XY network of seven spins with a mode that reaches three spins

With Pauli matrices X, Y, Z, and no cut-off on the quanta, whose energy is the unit,
H = h + a†a + gV(a + a†), g = 0.6,
h = 0.5(X₁X₂ + Y₁Y₂ + X₂X₃ + Y₂Y₃ + X₂X₄ + Y₂Y₄ + X₃X₄ + Y₃Y₄ + X₃X₅ + Y₃Y₅ + X₄X₅ + Y₄Y₅ + X₄X₆ + Y₄Y₆ + X₄X₇ + Y₄Y₇),
V = Z₁ + Z₃ + Z₆.
Enclose the lowest energy E.

Bounds are rounded outwards (lower ones down, upper ones up). Gaps come from the printed numbers.

h has the lowest level −3.929. With |A|² = A†A, dropping |a + gV|² leaves h − 0.36V² ≥ −5.759, where
V² = 3 + 2(Z₁Z₃ + Z₁Z₆ + Z₃Z₆).
The bound ignores the commutators
C = [h, V] = i(X₁Y₂ − Y₁X₂ − X₂Y₃ + Y₂X₃ + X₃Y₄ − Y₃X₄ + X₃Y₅ − Y₃X₅ − X₄Y₆ + Y₄X₆),
D = [V, C] = −2(X₁X₂ + Y₁Y₂ + X₂X₃ + Y₂Y₃ + X₃X₄ + Y₃Y₄ + X₃X₅ + Y₃Y₅ + X₄X₆ + Y₄Y₆),
C†C = 10 − 2(Z₁Z₂ − X₁X₃ − Y₁Y₃ + Z₂Z₃ − X₂X₄ − Y₂Y₄ − X₂X₅ − Y₂Y₅ + Z₃Z₄ + Z₃Z₅ − X₃X₆ − Y₃Y₆ − X₄X₅ − Y₄Y₅ + Z₄Z₆) + 2(X₁Y₂X₃Y₄ − X₁Y₂Y₃X₄ − Y₁X₂X₃Y₄ + Y₁X₂Y₃X₄ + X₁Y₂X₃Y₅ − X₁Y₂Y₃X₅ − Y₁X₂X₃Y₅ + Y₁X₂Y₃X₅ − X₁Y₂X₄Y₆ + X₁Y₂Y₄X₆ + Y₁X₂X₄Y₆ − Y₁X₂Y₄X₆ + X₂Y₃X₄Y₆ − X₂Y₃Y₄X₆ − Y₂X₃X₄Y₆ + Y₂X₃Y₄X₆ − X₃X₄Y₅Y₆ + X₃Y₄Y₅X₆ + Y₃X₄X₅Y₆ − Y₃Y₄X₅X₆).

Eigenstates have ⟨[H, Va]⟩ = ⟨(C − V)a − gV²⟩ = 0. Adding cg times this and its adjoint turns the square into |a + g(1 − c)V − gcC|², and leaves h − g²[(1 + c²)V² − c(1 − c)D + c²C†C]. Its lowest level, a lower bound on E for any c, is at least −5.721 at c = 0.03, −5.704 at 0.05, −5.690 at 0.1, −5.719 at 0.15 and −5.789 at 0.2 (near the best of eleven values tried, 40 ms in all). For c = 0.1 the operator is
h − 0.3636V² + 0.0324D − 0.0036C†C = −1.1268 + 0.4352(X₁X₂ + Y₁Y₂ + X₂X₃ + Y₂Y₃ + X₃X₄ + Y₃Y₄ + X₃X₅ + Y₃Y₅ + X₄X₆ + Y₄Y₆) + 0.0072(Z₁Z₂ − X₁X₃ − Y₁Y₃ + Z₂Z₃ − X₂X₅ − Y₂Y₅ + Z₃Z₄ + Z₃Z₅ − X₃X₆ − Y₃Y₆ + Z₄Z₆) − 0.7272(Z₁Z₃ + Z₁Z₆ + Z₃Z₆) + 0.4928(X₂X₄ + Y₂Y₄ + X₄X₅ + Y₄Y₅) + 0.5(X₄X₇ + Y₄Y₇) − 0.0072(X₁Y₂X₃Y₄ − X₁Y₂Y₃X₄ − Y₁X₂X₃Y₄ + Y₁X₂Y₃X₄ + X₁Y₂X₃Y₅ − X₁Y₂Y₃X₅ − Y₁X₂X₃Y₅ + Y₁X₂Y₃X₅ − X₁Y₂X₄Y₆ + X₁Y₂Y₄X₆ + Y₁X₂X₄Y₆ − Y₁X₂Y₄X₆ + X₂Y₃X₄Y₆ − X₂Y₃Y₄X₆ − Y₂X₃X₄Y₆ + Y₂X₃Y₄X₆ − X₃X₄Y₅Y₆ + X₃Y₄Y₅X₆ + Y₃X₄X₅Y₆ − Y₃Y₄X₅X₆).

The adiabatic bound works with the coordinate q = (a + a†)/2 instead. The zero-point energy of an oscillator of frequency κ gives a†a ≥ (1 − κ²)q² − (1 − κ)/2, and what is left can be minimized at each q. The lowest level of h + 1.2qV is concave in q, so it lies above its chords, and its slope is at most 3.6 in size. At q = 0, ±0.4, …, ±2.4 it is at least −3.929, −4.539, −5.564, −6.826, −8.164, −9.535, −10.925. With κ = 0.1 the worst piece is −2.68 − 3.4275q + 0.99q² − 0.45, at q ≈ 1.731, so E ≥ −6.097. A finer and wider grid gives −6.093 at κ = 0.1, and a coherent state at q = 1.7 gives E ≤ −5.613.

Ritz gives −4.416 with 1 quantum, −4.820 with 2, −5.345 with 4, −5.619 with 8 and −5.6336919 with 16. From below, E ≥ x if every 128×128 pivot Fₙ = h + n − x − (n + 1)g²VFₙ₊₁⁻¹V is positive, where a completed square shows Fₙ ≥ n/2 for large n. With that and Ritz at 28 quanta, E is in [−5.6336923, −5.6336922] (0.3 s). Relative to the shift from h's level (≈ 1.70) the gaps are 7.4% (square), 3.3% (commutator) and 27% (adiabatic).

uncertified means | h | V² | D | C†C
lowest level at c = 0 | −2.92 | 7.90 | 4.31 | 9.06
at c = 0.1 | −2.81 | 8.15 | 3.72 | 8.86
Ritz state, with ⟨a†a⟩ ≈ 2.9 | −2.73 | 8.29 | 3.33 | 9.04

As g varies, with the lower bounds on the left:
g | square | commutator (c) | adiabatic (κ) | E | coherent state
0.15 | −3.994 | −3.972 (0.2) | −4.064 (0.82) | [−3.959, −3.958] | −3.938
0.3 | −4.219 | −4.137 (0.2) | −4.317 (0.5) | [−4.081, −4.080] | −4.001
0.45 | −4.732 | −4.595 (0.15) | −4.878 (0.15) | [−4.499, −4.498] | −4.425
0.6 | −5.759 | −5.690 (0.1) | −6.093 (0.1) | [−5.634, −5.633] | −5.613
0.9 | −9.550 | −9.507 (0.05) | −9.961 (0.05) | [−9.473, −9.472] | −9.466
1.2 | −15.112 | −15.086 (0.03) | −15.563 (0) | [−15.065, −15.064] | −15.054